A wire with three sharp bends

A hard-walled strip of width 1 has mitred corners. Its centre line comes from infinity, turns 120° left at A, runs 4, turns 90° right at B, runs 1, turns 60° right at C, and goes on for ever. Bound the eigenvalues λₙ of −∇² below the continuum's edge π².

Bounds are rounded outwards (lower ones down, upper ones up). Gaps and binding energies come from the printed numbers.

A 60° sector of radius 2 fits into the outer corner at A, out to the inner corner. The first zero of J₃ is below 6.381, so λ₁ ≤ (6.381/2)² ≤ 10.18, too high to show binding.

Let the two leads start 1/4 beyond the first and last inner corners. Cut each lead off. A hard wall at the cut raises the levels. A Robin wall with the coefficient κ = √(t − ε), where t is that lead's threshold, can only lower any level that lies below the energy ε. With ε at the edge, finite elements (Lehmann–Goerisch from below, Ritz from above) bracket the count:

lead kept, in widths | Robin levels ≥ | hard levels ≤ | count | time
0 | 7.493, 8.674, 10.75 | 8.549, 9.303, 11.31 | 2 | 0.2 s
1/2 | 7.800, 8.833, 10.60 | 8.051, 9.060, 11.06 | 2 | 0.2 s
3/2 | 7.904, 8.917, 10.29 | 7.927, 8.951, 10.80 | 2 | 0.2 s

Putting ε at each level gives the lower bounds below, and trial tails that decay at the rate κ give the upper ones. Binding is the edge minus the upper bound.

n | κ | lower | upper | binding/edge | gap/binding
1 | 1.396 | 7.9080 | 7.9176 | 19.8% | 0.49%
2 | 0.967 | 8.93377 | 8.93413 | 9.48% | 0.038%

So exactly two levels lie below the edge. By the same method, a lone bend has its lowest level in [9.7195, 9.7199] at 60°, [9.1690, 9.1702] at 90° and [7.9131, 7.9186] at 120°. So by the upper bounds λ₁ binds 1.00 times as strongly as the sharpest bend alone. The table gives the trial probabilities (uncertified).

n | AB | BC | both ends
1 | 50.0% | <0.1% | 50.0%
2 | 39.4% | 41.0% | 19.6%